Weighted cluster bounds for the Kondo lattice model on the ladder with unequal legs at n = 1

Spin-½ electrons move on an infinite one-dimensional lattice with sites A and B in each cell. Each site i also has a localized spin ½, labelled i′. Each cell's bonds, with the far end's cell offset in brackets, are of three types:
  α (one leg): A–A(1), with t = 1
  β (the other leg): B–B(1), with t = 0.8
  γ (rungs): A–B, with t = 1
Each site has three bonds.

  H = −Σ_bonds t T_ij + Σ_sites J_K S_i·S_i′,

with T_ij = Σ_σ (c†_iσ c_jσ + h.c.) and S_i the spin at i. Here J_K = 2. There is n = 1 electron per site, and e is the ground-state energy per site. How well do clusters of 2 to 5 sites, and stars, bound e from below?

Bounds are rounded outwards (lower ones down, upper ones up), and levels are rounded down unless marked “about”. Unless stated otherwise, gaps and percentages come from the printed numbers.

Single bonds. Sharing each site's terms equally among its bonds writes H as a sum of two-site operators h.
  α, 1 per cell (1 = A, 2 = A): h = −T_12 + (2/3)(S_1·S_1′ + S_2·S_2′). With N = 0 to 4 electrons the lowest levels are 0, −1/6 − (1/3)√13 ≥ −1.3686, −2.1182, −1/6 − (1/3)√13 ≥ −1.3686 and 0.
  β, 1 per cell (1 = B, 2 = B): h = −0.8 T_12 + (2/3)(S_1·S_1′ + S_2·S_2′). The levels are 0, −1/6 − (1/15)√229 ≥ −1.1756, −1.7598, −1/6 − (1/15)√229 ≥ −1.1756 and 0.
  γ, 1 per cell (1 = A, 2 = B): the same h as α.
The minima add, so e ≥ [−2.1182 − 1.7598 − 2.1182]/2 = −2.9981.

Stars. Give each site its own terms and half of each of its bonds. Its neighbours then enter through a single orbital 2, with hopping ½√(Σt²).
  A: Σt² = 3 × 1², so h = −√0.75 T_12 + 2 S_1·S_1′, with lowest levels 0, −0.75 − 0.25√21 ≥ −1.8957, −2.1046, −0.75 − 0.25√21 ≥ −1.8957 and 0 for N = 0 to 4.
  B: Σt² = 2 × 0.8² + 1², so h = −√0.57 T_12 + 2 S_1·S_1′, with lowest levels 0, −0.75 − 0.05√453 ≥ −1.8142, −1.9536, −0.75 − 0.05√453 ≥ −1.8142 and 0 for N = 0 to 4.
So e ≥ [−2.1046 − 1.9536]/2 = −2.0291.

Upper bounds come from trial states. Uncorrelated sites, filled at random so as to minimize just the on-site terms, have energy −1.5. A Fermi sea among frozen local spins (hardly any net spin) gives e ≤ −1.4764. Matrix-product states of bond dimension 16, 40 and 100 give e ≤ −1.8919, −1.9256 and −1.9312. A gap is the distance from a lower bound to −1.9312, relative to the energy −1.5 + 1.9312 = 0.4312 gained over the uncorrelated sites.

Anderson's clusters. Averaging a ground state over the lattice's symmetries keeps its energy and gives equivalent terms equal means. So if a cluster operator h has the same total coefficient, for each type of term, as one cell of H, then 2e = ⟨h⟩, which is at least the lowest level λ of h over all sectors of particle number and Sᶻ. Particle–hole symmetry makes a chemical potential unnecessary. A cluster's means refer to the lowest state of h, or to a mixture if there are several. Several clusters (I, II, …) may share h, and then their λ add. In equal sharing, each of them counts once for every symmetric copy that it has per cell. The table gives the lower bound on e when each total is shared equally, and when the shares are optimized. Sites are named by position, so B1 is site B of cell 1.
row | sites | shape | bonds | largest sector | equal weights | optimized | gap | seconds
(a) | A0 B0 A1; A0 B0 B1 | path; path | 1α 1γ; 1β 1γ | 56 | −2.6159 | −2.3573 | 99% | 0.2
(b) | A0 B0 A1 B1 | 4-ring | 1α 1β 2γ | 346 | −2.2370 | −2.2370 | 71% | <0.1
(c) | A0 B0 A1 B1 A2 | 4-ring, one dangling site | 2α 1β 2γ | 2252 | −2.1602 | −2.0797 | 34% | 4
No row reaches the star bound.

Number the sites as listed, from 1. Row (a) has bonds α 13, γ 12 in I and β 23, γ 12 in II. In its certificate, h is the sum over rows of the coefficient times the average of the operators.
operators | equal share | mean at equal shares (uncertified) | optimized coefficient, rounded
T_ij on γ bonds, total −1:
  I: T_12 | 1/2 | 0.67 | −0.52
  II: T_12 | 1/2 | 0.79 | −0.48
S_i·S_i′ on A, total 2:
  I: S_1·S_1′ | 1/3 | −0.19 | 1.91
  I: S_3·S_3′ | 1/3 | −0.23 | 0.09
  II: S_1·S_1′ | 1/3 | −0.63 | 0
S_i·S_i′ on B, total 2:
  I: S_2·S_2′ | 1/3 | −0.66 | 0
  II: S_2·S_2′ | 1/3 | −0.25 | 1.9
  II: S_3·S_3′ | 1/3 | −0.32 | 0.1
The terms that leave no choice add −T_13 on I; −0.8 T_23 on II.
With 0, 1, 2, … electrons the lowest levels are about 0.00, −2.05, −2.510, −2.514, −2.510, −2.05, 0.00 on I; 0.00, −1.89, −2.195, −2.201, −2.195, −1.89, 0.00 on II. The proved minima give e ≥ [−2.5139 − 2.2007]/2 = −2.3573. Equal weights let ⟨S_1·S_1′⟩ in I exceed ⟨S_1·S_1′⟩ in II by 0.44, and the optimum brings both to about −0.30.

Reweighting (a) gains 0.2586, or 38% of its gap at equal weights. By the unrounded bounds of separate runs, reweighting only S_i·S_i′ gives over 99% of that gain and only T_ij gives under 1%.

The gap 0.4261 of (a) splits among the terms of H by the difference of their uncertified means:
term | coefficient per site | mean in the bound | in the best trial state | part of the gap
T_ij on α bonds | −0.5 | 1.4954 | 0.6269 | 0.4343
T_ij on β bonds | −0.4 | 1.3036 | 0.4909 | 0.3251
T_ij on γ bonds | −0.5 | 0.7934 | 0.6070 | 0.0932
S_i·S_i′ on A | 1 | −0.3030 | −0.5315 | −0.2285
S_i·S_i′ on B | 1 | −0.3885 | −0.5865 | −0.1980

Result: −2.0291 ≤ e ≤ −1.9312, a gap of 23%. The lower bound comes from the stars, as worked above.